Bound states of a network with two attractive vertices and three leads

The wires are AC, DF, FH, FI, GH of length 1; AB, AD, CE, DG of length 2. Half-infinite leads start at B, F and I. A continuous ψ has the energy ∫ψ′² + Σαψ(vertex)², with α = −1/2 at A and G; α = 0 at F; α = 1 at C, D, E and H; α = 2 at B and I. Count the levels λ = −κ² below the continuum, and bound them.

Bounds on λ and κ are rounded outwards (lower ones down, upper ones up).

For given vertex values, named after the vertices, the least energy is approached with ψ linear on the wires and nearly constant on the leads:

3A²/2 + 5B²/2 + 5C²/2 + 3D² + 3E²/2 + 3F² + G² + 3H² + 3I² − AB − 2AC − AD − CE − 2DF − DG − 2FH − 2FI − 2GH
= (5/2)(B − A/5)² + (3/2)(E − C/3)² + (7/3)(C − 3A/7)² + (34/35)(A − 35D/68)² + 3(I − F/3)² + (373/136)(D − 136F/373 − 68G/373)² + (2576/1119)(F − 51G/644 − 1119H/2576)² + (144/161)(G − 695H/576)² + (2911/2304)H².

No square is negative, so nothing lies below zero.

Cutting every wire at its midpoint lowers all levels, and forcing ψ = 0 at a vertex's neighbours raises the lowest. Either way, each attractive vertex is left at the centre of a star, whose κ solves one equation.

vertex | cut star | pinned star
A | κ[tanh(κ/2) + 2 tanh(κ)] = 1/2, κ ≤ 0.461 | unbound: Σ1/ℓ = 2 ≥ 1/2
G | κ[tanh(κ/2) + tanh(κ)] = 1/2, κ ≤ 0.602 | unbound: Σ1/ℓ = 3/2 ≥ 1/2

So the stars only exclude levels below −0.363.

With R the inverse of the zero-energy form's matrix, changing one α by −1/Rᵥᵥ makes that form singular, and a level passes through zero.

vertex | α | Rᵥᵥ | the count becomes
A | −1/2 | 1.190 | 1 for α < about −1.34
B | 2 | 0.4476 | 1 for α < about −0.234
C | 1 | 0.6472 | 1 for α < about −0.545
D | 1 | 0.6074 | 1 for α < about −0.646
E | 1 | 0.7386 | 1 for α < about −0.354
F | 0 | 0.6637 | 1 for α < about −1.51
G | −1/2 | 2.2704 | 1 for α < about −0.940
H | 1 | 0.7915 | 1 for α < about −0.263
I | 2 | 0.40708 | 1 for α < about −0.457